A gap from dropping squares of the density: one N–O σ bond and three lone pairs of methoxyamine with its O–N bond stretched to 2.95 Å

Methoxyamine (CH₅NO, SMILES CON), with its O–N bond stretched from 1.43 to 2.95 Å. We keep 8 electrons in 5 atom-centred combinations of RHF/6-31G* orbitals, and freeze the other 18. They are 1 = sp(O), 2 = sp(N), 3 = pz(O), 4 = p(O→N), 5 = p(N→O).
H = Σ h_pq E_pq + ½ Σ (pq|rs) (E_pq E_rs − δ_qr E_ps), where E_pq = a†_p↑ a_q↑ + a†_p↓ a_q↓. It is defined by these rounded integrals, in millihartree, with h_pq = h_qp and (pq|rs) = (qp|rs) = (rs|pq). Any others are small, and are set to zero.
h11 = −4424, h22 = −2780, h33 = −3878, h44 = −3837, h55 = −2561, h12 = 2, h14 = −75, h15 = 8, h24 = 11, h25 = −116, h45 = 51
(11|11) = 872, (11|22) = 182, (11|33) = 734, (11|44) = 718, (11|55) = 197, (22|22) = 773, (22|33) = 180, (22|44) = 195, (22|55) = 609, (33|33) = 776, (33|44) = 682, (33|55) = 192, (44|44) = 741, (44|55) = 209, (55|55) = 648
(13|13) = 122, (14|14) = 120, (15|15) = 1, (24|24) = 1, (25|25) = 75, (34|34) = 37, (45|45) = 3
(11|14) = −10, (11|15) = −4, (11|24) = −5, (11|25) = 18, (11|45) = −17, (22|12) = −2, (22|14) = 20, (22|15) = −3, (22|24) = −2, (22|25) = −1, (22|45) = −15, (33|14) = −1, (33|15) = −3, (33|24) = −5, (33|25) = 17, (33|45) = −15, (44|14) = 10, (44|15) = −2, (44|24) = −5, (44|25) = 20, (44|45) = −15, (55|12) = −1, (55|14) = 21, (55|15) = −3, (55|24) = −1, (55|25) = 12, (55|45) = −14
(12|14) = −1, (12|25) = −1, (13|34) = 3, (13|35) = −1, (14|15) = −5, (14|24) = 1, (14|25) = 4, (14|45) = 2, (15|45) = 1, (24|25) = −3, (24|45) = 1, (25|45) = 2, (34|35) = −1

The aim is a proved window on the lowest singlet level of one symmetry, with a gap that comes from an operator below H whose levels can be written down. The exact low levels and their states were computed first, by diagonalization. No proof relies on them, but they were used to pose the problem, and help to choose the symmetry, where to start, which bounds to try or keep and when to stop. A ket such as |222ud⟩ is the normalized, spin-adapted configuration with those occupations n1, n2, …, where u and d are single electrons that raise and lower the running spin by ½ (Condon–Shortley phases, creators in orbital order). Numbers are shown rounded, so 0.00 need not be exactly zero, and bounds are rounded outwards. Any number whose inputs aren't all shown comes from unrounded values, and a list of the lowest or largest may stop within a tie.

Setting up
Every term of H conserves the parity of n3. E₁ ≤ E₂ ≤ … are the levels of H on the 11 singlet configurations of 8 electrons with n3 even.
Measure energies from ⟨222ud|H|222ud⟩ = −16837. The mean field of |222ud⟩, F_pq = h_pq + Σ_r n_r [(pq|rr) − ½(pr|rq)], has F11 = −987.5, F22 = −517, F33 = −540.5, F44 = −227, F55 = −109.5, F14 = −24.5, F15 = −10.5, F24 = −14.5, F25 = −21.5 and F45 = −48.5, with the rest at most 1.5 in size.
The lowest diagonal energies:
  |222ud⟩ at 0
  ⟨2u2d2|H|2u2d2⟩ = F55 − F22 + ½(55|55) − (22|55) + 1.5(24|24) + ½(25|25) − 1.5(45|45) = −109.5 + 517 + ½·648 − 609 + 1.5 + ½·75 − 1.5·3 = 157 (sp(N) → p(N→O))
  ⟨22220|H|22220⟩ = F44 − F55 + ½(44|44) + ½(55|55) − (44|55) − (45|45) = −227 + 109.5 + ½·741 + ½·648 − 209 − 3 = 365 (p(N→O) → p(O→N))
  ⟨u222d|H|u222d⟩ = F44 − F11 + ½(44|44) − (11|44) + ½(14|14) + 1.5(15|15) − 1.5(45|45) = −227 + 987.5 + ½·741 − 718 + ½·120 + 1.5 − 1.5·3 = 470 (sp(O) → p(O→N))

A trial state for E₁
Let ψ be the normalized lowest state in a trial space of selected configurations, with the mean μ (an upper bound), the residual r = (H − μ)ψ and the variance σ² = |r|². Select |222ud⟩. Then μ = 0.0 and σ² = 10900. Adding a configuration f, with residual r and Δ = H_ff − μ, should lower μ by the second-order gain √(Δ²/4 + r²) − Δ/2 ≈ r²/Δ. Each addition cancels its share of σ², but brings new residuals.
Candidates to add:
  |22220⟩: r = −69, Δ = 365, gain 13, share 44%
  |22202⟩ (p(O→N) → p(N→O)): r = −68, Δ = 600, gain 7.6, share 42%
  |2u2d2⟩: r = 17, Δ = 157, gain 1.8, share 3%
  |u222d⟩: r = 21, Δ = 470, gain 0.94, share 4%
Add |22220⟩ and |22202⟩, the best two of these for μ. Then μ = −19.796 and σ² = 1710. If the first level is E and the second is at least β > μ, then ⟨(H − E)(H − β)⟩ ≥ 0 gives Temple's bound E ≥ μ − σ²/(β − μ), whose last term is the loss.

Dropping every square
For any occupations ν, put ρ_pp = n_p − ν_p and, for p < q, ρ_pq = E_pq + E_qp. With a and b running over these pairs, H = c + Σ u_a ρ_a + W, where W = ½ Σ (a|b) ρ_a ρ_b and u_pq = h_pq + Σ_r [ν_r (pq|rr) − ½(pr|rq)]. Any part of W with a positive definite matrix is a sum of squares and can be dropped, as in Onsager's argument.
Take ν from |222ud⟩, so that u_pq = F_pq + ½ Σ_r (ν_r − 1)(pr|rq):
  u11 = −987.5 + ½(872 + 122) = −490.5
  u22 = −517 + ½(773) = −130.5
  u33 = −540.5 + ½(122 + 776) = −91.5
  u44 = −227 + ½(120 + 1 + 37) = −148
  u55 = −109.5 + ½(1 + 75) = −71.5
  u12 = −2.5, u14 = −28, u15 = −13.5, u24 = −16, u25 = −22, u45 = −53
There W has the mean ½ Σ (pq|pq)⟨ρ_pq²⟩ = ½·120 + ½ + ½ + ½·75 + ½·37 + 2·3 = 123, so c = −123. The rounded matrix (a|b) is positive definite, by an exact check, once 0.5 is added to each (pq|pq) with p < q. As ρ_pq² ≤ 4, this shows that W ≥ −½·0.5·4·10 = −10. That leaves the one-electron operator 1511.5 + Σ u_pq E_pq. Rotating the orbitals within each symmetry to diagonalize u turns its diagonal into −493.6, −121.2, −91.5, −183.2 and −42.6. The lowest fillings in this sector:
  22220, one singlet: 1511.5 − 2·493.6 − 2·121.173 − 2·91.5 − 2·183.15 = −267.35
  21221, one singlet: −267.35 + 121.2 − 42.6 = −188.75
  22022, one singlet: −267.3 + 2·91.5 − 2·42.6 = −169.5
So E₁ ≥ −268 and E₂ ≥ −189. With β = −189, which isn't above μ, there's no bound yet.

Keeping the Coulomb terms
For a diagonal bound, keep back C = ½κ Σ (pp|qq) ρ_pp ρ_qq − ½η Σ ρ_pp² from W, and borrow ½ε ρ_pq² for each p < q, with ε large enough that the rest is positive definite given Σ ρ_pp = 0. Since ρ_pq is at most m = 2 − |n_p + n_q − 2| in size, H is at least the diagonal B = c + Σ u_pp ρ_pp + C − Σ |u_pq| m − ½ε Σ m². Scan 21 pairs of κ and η. With β for level 2 of B, these rows have the best pair and some others:
  κ = 0 and η = 0: ε = 0.5, β = −311
  κ = 0.5 and η = 0: ε = 0.5, β = −153
  κ = 0.8 and η = 0: ε = 0.5, β = −123
  κ = 0.8 and η = 5: ε = 0.5, β = −128
  κ = 0.8 and η = 10: ε = 0.5, β = −133
  κ = 0.8 and η = 20: ε = 0.5, β = −143
  κ = 0.8 and η = 40: ε = 0.5, β = −163
With κ = 0.8 and η = 0, an exact check allows ε = 0.5, and B is lowest in this sector for these occupations:
  22211, one singlet: −123 + 0 + 0 − 185.5 − 2.5 = −311
  21212, one singlet: −123 + 59 + 81.2 − 137.5 − 2.5 = −122.8
  22220, one singlet: −123 − 76.5 + 388.4 − 177 − 4 = 7.9
So E₁ ≥ −311 and E₂ ≥ −123. With β = −123, which isn't above μ, there's no bound yet.

Giving the squares back to the lowest configurations
On |222ud⟩, |2u2d2⟩ and |22220⟩, B is −311, −123 and 8, whereas H_ff is 0, 157 and 365. On the rest, B ≥ 143. Of six such sets of lowest configurations that were tried, this one best combines a wide gap with a small matrix.
Let i and j run over a model space, and on the span of the other configurations let H be at least a diagonal matrix with entries b_f > e. Completing the square in their amplitudes folds them into the effective Hamiltonian M_ij = H_ij − Σ_f H_if H_fj/(b_f − e) (Löwdin's partitioning). As H − e has no more negative eigenvalues than M − e, and M falls as e rises, level k is at least the lesser of e and M's k-th eigenvalue.
Fold into |222ud⟩, |2u2d2⟩ and |22220⟩, with b_f = B_f and e = 110. This e is a round value near the best one, which was found numerically. The largest terms:
  |22202⟩: couplings −68, −20, 3; H_ff = 600, b_f − e = 34
  |2u22d⟩: couplings 20, 45, −11; H_ff = 574, b_f − e = 68
  |20222⟩: couplings 4.2, −24, 75; H_ff = 836, b_f − e = 397
  |u222d⟩: couplings 21, 4, −17; H_ff = 470, b_f − e = 45
  |ud222⟩: couplings 4, 19, 0; H_ff = 627, b_f − e = 233
Then:
  M11 = 0 − 68²/34 − 21²/45 − 20²/68 − … = −152
  M22 = 157 − 45²/68 − 20²/34 − 19²/233 − … = 112
  M33 = 365 − 75²/397 − 17²/45 − 11²/68 − … = 342
  M12 = 17 − 68·20/34 − 20·45/68 − 21·4/45 + … = −38
  M13 = −69 + 21·17/45 + 68·3/34 + 20·11/68 + … = −53
M's lower triangle:
  |222ud⟩: −152.2
  |2u2d2⟩: −38, 112
  |22220⟩: −53, 13, 342
Its eigenvalues are −163, 116 and 349. So E₂ ≥ 110. With β = 110, E₁ ≥ −19.796 − 1710/130 = −33.0.
Keeping squares within bonds was also tried, and gives β = −187 (computed), so it isn't used.

Improving the trial state for E₁
Candidates to add:
  |22022⟩: r = 0.106·37 + 0.979·1.4 = 5.3, Δ = 727, gain 0.039, share 2%
  |2u22d⟩ (sp(N) → p(O→N)): r = 0.979·20 − 0.18·11 − 0.11·1.4 = 17.4, Δ = 594, gain 0.51, share 18%
  |2u2d2⟩: r = 0.979·17 − 0.11·20 − 0.18·2.8 = 14, Δ = 177, gain 1.1, share 11.5%
  |20222⟩ (sp(N)² → p(O→N) p(N→O)): r = 0.175·75 + 0.979·4.24 + 0.11 = 17.4, Δ = 856, gain 0.35, share 18%
  |u222d⟩: r = 0.979·21 − 0.175·17 − 0.11·2.8 = 17.28, Δ = 490, gain 0.61, share 17%
  |u22d2⟩ (sp(O) → p(N→O)): r = 0.979·15 − 0.11·13 − 0.18·1.4 = 13, Δ = 1201, gain 0.14, share 10%
  |02222⟩ (sp(O)² → p(O→N) p(N→O)): r = 0.11·120 + 0.979·7.1 + 0.18 = 20, Δ = 1719, gain 0.23, share 23%
Add all but |22022⟩ and |u22d2⟩, the best five of these for the window. Then μ = −22.47 and σ² = 141. So E₁ ≥ −22.466 − 141/132 = −23.54.

Result
So E₁ lies in [−23.54, −22.46], a window of 1.08. Diagonalization gives E₁ = −22.594 and E₂ = 151 (computed).
Temple's loss with each β, for the states with σ² = 1710 and 141:
  no squares kept, β = −189: no bound
  Coulomb terms, β = −123: no bound
  folding, β = 110: 13 and 1.1
  the exact E₂, β = 150.5: 10 and 0.82

A second case: one N–H σ bond and one N–O σ bond of methoxyamine with its C–O–N–H7 dihedral at 30°

Methoxyamine (CH₅NO, SMILES CON), turned about its O–N bond so that the dihedral C–O–N–H7 is 30° (from 123°). Bond lengths in Å: O–N 1.43; N–H8 1.02. We keep 4 electrons in 4 localized RHF/cc-pVDZ orbitals, and freeze the other 22. Filled in the mean field: 1 = σ(O–N), 2 = σ(N–H8). Empty: 3 = σ*(O–N), 4 = σ*(N–H8).
Now H has these integrals:
h11 = −2491, h22 = −2485, h33 = −1685, h44 = −1435, h12 = −178, h13 = 170, h14 = −30, h23 = 75, h24 = −242, h34 = 37
(11|11) = 762, (11|22) = 447, (11|33) = 698, (11|44) = 419, (22|22) = 782, (22|33) = 489, (22|44) = 679, (33|33) = 705, (33|44) = 460, (44|44) = 655
(12|12) = 19, (13|13) = 203, (14|14) = 14, (23|23) = 28, (24|24) = 167, (34|34) = 23
(11|12) = 33, (11|13) = 51, (11|14) = −5, (11|23) = −38, (11|24) = 99, (11|34) = −13, (22|12) = 12, (22|13) = −121, (22|14) = 24, (22|23) = −8, (22|24) = 55, (22|34) = −4, (33|12) = 23, (33|13) = 7, (33|14) = −7, (33|23) = −26, (33|24) = 125, (33|34) = −2, (44|12) = 5, (44|13) = −111, (44|14) = 19, (44|23) = −2, (44|24) = 18, (44|34) = 3
(12|13) = −8, (12|14) = 11, (12|23) = −21, (12|24) = 14, (12|34) = −15, (13|14) = −8, (13|23) = −2, (13|24) = −54, (13|34) = −11, (14|23) = −13, (14|24) = −8, (14|34) = −15, (23|24) = −6, (23|34) = 21, (24|34) = 7

The aim is a proved window on the lowest singlet level, with a gap that comes from an operator below H whose levels can be written down. Again the exact levels and states were used to pose the problem, and help to choose where to start, which bounds to try or keep and when to stop.

Setting up
E₁ ≤ E₂ ≤ … are the levels of H on the 20 singlet configurations of 4 electrons.
Measure energies from ⟨2200|H|2200⟩ = 2h11 + 2h22 + (11|11) + (22|22) + 4(11|22) − 2(12|12) = −2·2491 − 2·2485 + 762 + 782 + 4·447 − 2·19 = −6658. The mean field of |2200⟩ has F11 = −854, F22 = −828, F33 = 458, F44 = 580, F12 = −133 and F34 = 17, with the rest at most 1 in size.
The lowest diagonal energies:
  |2200⟩ at 0
  ⟨2ud0|H|2ud0⟩ = F33 − F22 − (22|33) + 2(23|23) = 458 + 828 − 489 + 2·28 = 853 (σ(N–H8) → σ*(O–N))
  ⟨u2d0|H|u2d0⟩ = F33 − F11 − (11|33) + 2(13|13) = 458 + 854 − 698 + 2·203 = 1020 (σ(O–N) → σ*(O–N))
  ⟨u20d|H|u20d⟩ = F44 − F11 − (11|44) + 2(14|14) = 580 + 854 − 419 + 2·14 = 1043 (σ(O–N) → σ*(N–H8))

A trial state for E₁
Select |2200⟩. Then μ = 0.0 and σ² = 79950.
Candidates to add:
  |2002⟩ (σ(N–H8)² → σ*(N–H8)²): r = 167, Δ = 1871, gain 15, share 35%
  |uudd⟩: r = 71, Δ = 1918, gain 2.6, share 6%
  |udud⟩: r = 67, Δ = 1590, gain 2.8, share 6%
  |0220⟩ (σ(O–N)² → σ*(O–N)²): r = 203, Δ = 1705, gain 24, share 52%
Add |2002⟩ and |0220⟩, the best two of these for μ. Then μ = −38.2 and σ² = 10200.

Dropping every square
Take ν from |2200⟩, so that u_pq = F_pq + ½ Σ_r (ν_r − 1)(pr|rq):
  u11 = −854 + ½(762 + 19 − 203 − 14) = −572
  u22 = −828 + ½(19 + 782 − 28 − 167) = −525
  u33 = 458 + ½(203 + 28 − 705 − 23) = 209.5
  u44 = 580 + ½(14 + 167 − 23 − 655) = 331.5
  u12 = −133 + ½(33 + 12 + 2 + 8) = −105.5
  u13 = 19, u14 = −0.5, u23 = 0.5, u24 = 13.5, u34 = 9.5
There W has the mean ½ Σ (pq|pq)⟨ρ_pq²⟩ = 203 + 14 + 28 + 167 = 412, so c = −412. The matrix (a|b) is positive definite, by an exact check, so W ≥ 0. That leaves the one-electron operator 1782 + Σ u_pq E_pq. Rotating the orbitals to diagonalize u turns its diagonal into −656.9, −440.8, 209.2 and 332.4. The lowest fillings in this sector:
  2200, one singlet: 1782 − 2·656.9 − 2·440.8 = −413.4
  2110, one singlet: −413.4 + 440.8 + 209.2 = 236.6
  2101, one singlet: −413.4 + 440.8 + 332.4 = 359.8
So E₁ ≥ −414 and E₂ ≥ 236. With β = 236, E₁ ≥ −38.2 − 10170/274 = −75.4.

Keeping squares within bonds
To keep more, split the orbitals into pieces, and keep back from W some squares within single pieces. Borrow ½ε ρ_pq² for each pair across pieces, with ε the least whole number that makes the rest positive definite given Σ ρ_pp = 0. For such a pair u ρ_pq − ½ε ρ_pq² ≥ −(|u| + ε) m, where m can be n_p + n_q, 2 or 4 − n_p − n_q, and we take these for ν_p + ν_q below, at and above 2. What remains is a sum of independent pieces, whose levels add.
The pieces are (1,3) and (2,4). With nothing kept, ε = 0 and level 2 is β = 205, with three electrons in (1,3) and one electron in (2,4). Each round scans a grid of multiples for each square, and a grid of changes to all of them at once. Each row is the best of one scan.
Changing these multiples of squares, with any others as they were (a negative one is borrowed):
  45(ρ13 − 0.1(ρ33 − ρ11))²: ε = 0, β = 251
  35(ρ24 − 0.1(ρ44 − ρ22))²: ε = 0, β = 240
  50(ρ11 + ρ33)²: ε = 0, β = 252
  15(ρ13 − 0.1(ρ33 − ρ11))², 15(ρ24 − 0.1(ρ44 − ρ22))² and 50(ρ11 + ρ33)²: ε = 0, β = 285
Keep 15(ρ13 − 0.1(ρ33 − ρ11))², 15(ρ24 − 0.1(ρ44 − ρ22))² and 50(ρ11 + ρ33)². Level 2 then has three electrons in (1,3) and one electron in (2,4).
Changing these multiples of squares:
  25(ρ13 − 0.1(ρ33 − ρ11))²: ε = 0, β = 296
  25(ρ24 − 0.1(ρ44 − ρ22))²: ε = 0, β = 296
  75(ρ11 + ρ33)²: ε = 4, β = 286
  20(ρ13 − 0.1(ρ33 − ρ11))², 20(ρ24 − 0.1(ρ44 − ρ22))² and 60(ρ11 + ρ33)²: ε = 1, β = 300
Keep 20(ρ13 − 0.1(ρ33 − ρ11))², 20(ρ24 − 0.1(ρ44 − ρ22))² and 60(ρ11 + ρ33)². Level 2 then has three electrons in (1,3) and one electron in (2,4). Another round finds nothing worth keeping.
Keeping 20(ρ13 − 0.1(ρ33 − ρ11))² + 20(ρ24 − 0.1(ρ44 − ρ22))² + 60(ρ11 + ρ33)², an exact check allows ε = 1. The pairs across pieces take c to −418 and the u_pp to −465.5, −418.5, 199 and 321. Each piece's levels, for 0, 1, 2, … electrons:
  (1,3): 1172; 546, 1212; singlets 38, 746, 1374 and triplet 665; 279, 945; 639
  (2,4): 838; 439, 1180; singlets 39, 821, 1523 and triplet 740; 341, 1082; 643
The lowest sums that can be a singlet:
  nothing excited: −418 + 38.2 + 38.7 = −341.1
  three electrons in (1,3) and one electron in (2,4): −418 + 279 + 438.7 = 299.7
  the second singlet of (1,3): −418 + 745.7 + 38.7 = 366.4
So E₁ ≥ −342 and E₂ ≥ 299. With β = 299, E₁ ≥ −38.2 − 10200/337 = −68.5.

Keeping the Coulomb terms
Scan 21 pairs of κ and η. With β for level 2 of B, these rows have the best pair and some others:
  κ = 0 and η = 0: ε = 0, β = 173
  κ = 0.5 and η = 0: ε = 11.5, β = 137
  κ = 0.8 and η = 0: ε = 201, β = −1424
  κ = 1 and η = 5: ε = 5676, β = −67119
  κ = 1 and η = 10: ε = 2764.5, β = −32191
  κ = 1 and η = 20: ε = 1309.5, β = −14751
  κ = 1 and η = 40: ε = 583, β = −6073
With κ = 0 and η = 0, an exact check allows ε = 0, and B is lowest in this sector for these occupations:
  2200, one singlet: −412 + 0 + 0 − 67 + 0 = −479
  2110, one singlet: −412 + 734.5 + 0 − 149.5 + 0 = 173
  1210, one singlet: −412 + 781.5 + 0 − 181 + 0 = 188.5
So E₁ ≥ −479 and E₂ ≥ 173. With β = 173, E₁ ≥ −38.2 − 10200/211 = −87.

Giving the squares back to the lowest configurations
On |2200⟩, |2ud0⟩, |u2d0⟩, |2u0d⟩ and |u20d⟩, B is −479, 173, 188.5, 263.5 and 342, whereas H_ff is 0, 853, 1020, 1063 and 1043. On the rest, B ≥ 824. Of six such sets of lowest configurations that were tried, this one best combines a wide gap with a small matrix.
Fold into |2200⟩, |2ud0⟩, |u2d0⟩, |2u0d⟩ and |u20d⟩, with b_f = B_f and e = 645. This e is a round value near the best one, which was found numerically. The largest terms:
  |20ud⟩: couplings −8.5, 91, −14, 12, 21; H_ff = 1818, b_f − e = 270.5
  |2002⟩: couplings 167, 9.9, 0, −52, −20; H_ff = 1871, b_f − e = 361
  |ud20⟩: couplings 2.8, −149, −19, 11, −21; H_ff = 1626, b_f − e = 195.5
  |0220⟩: couplings 203, 11, −62, 0, −16; H_ff = 1705, b_f − e = 211
  |02ud⟩: couplings −11, −11, −14, 8, −177; H_ff = 1974, b_f − e = 364.5
  |0u2d⟩: couplings 0, 8, −95, 203, 2; H_ff = 2766, b_f − e = 1181.5
Then:
  M11 = 0 − 203²/211 − 167²/361 − 71²/284 − … = −312
  M22 = 853 − 149²/195.5 − 91²/270.5 − 40²/284 − … = 696
  M33 = 1020 − 167²/1256.5 − 62²/211 − 95²/1181.5 − … = 959
  M44 = 1063 − 203²/1181.5 − 52²/361 − 95²/1256.5 − … = 1005
  M13 = 0 + 203·62/211 + 67·25/284 + 71·20/284 + … = 66
M's lower triangle:
  |2200⟩: −311.8
  |2ud0⟩: −16, 696
  |u2d0⟩: 66, 106, 959
  |2u0d⟩: 24, 19.3, −68.7, 1005.2
  |u20d⟩: 17, −36, 2, 109, 922
Its eigenvalues are −316, 646, 856, 977 and 1107.5. So E₂ ≥ 645. With β = 645, E₁ ≥ −38.2 − 10200/683 = −53.2.

Improving the trial state for E₁
Candidates to add:
  |2020⟩: r = 0.990·28 − 0.115·19 − 0.087·23 = 23.5, Δ = 2197, gain 0.25, share 5%
  |ud20⟩: r = 0.115·167 + 0.990·2.8 = 22, Δ = 1664, gain 0.29, share 5%
  |uudd⟩ (σ(O–N) σ(N–H8) → σ*(O–N) σ*(N–H8)): r = 0.990·71 − 0.115·93.5 − 0.087·94 = 51.4, Δ = 1956, gain 1.3, share 26%
  |udud⟩: r = 0.990·67 − 0.115·24 − 0.087·24 = 61.5, Δ = 1628, gain 2.3, share 37%
  |ud02⟩: r = 0.0866·179.6 + 0.990·11.3 = 26.7, Δ = 1986, gain 0.36, share 7%
  |0022⟩ (σ(O–N)² σ(N–H8)² → σ*(O–N)² σ*(N–H8)²): r = −0.115·167 − 0.087·203 = −37, Δ = 3610, gain 0.38, share 13%
Add all but |ud20⟩ and |ud02⟩, the best four of these for the window. Then μ = −42.17 and σ² = 1610. So E₁ ≥ −42.165 − 1610/687 = −44.51. Choosing by gain gives μ = −42.209, σ² = 1610, E₁ ≥ −44.56.

Result
The states that were shown but not kept give E₁ ≤ −42.2. So E₁ lies in [−44.51, −42.2], a window of 2.31. Diagonalization gives E₁ = −43.084 and E₂ = 749 (computed).
Temple's loss with each β, for the states with σ² = 10200 and 1610:
  no squares kept, β = 236: 37 and 5.8
  squares within bonds, β = 299: 30 and 4.7
  Coulomb terms, β = 173: 48 and 7.5
  folding, β = 645: 15 and 2.3
  the exact E₂, β = 749: 13 and 2.0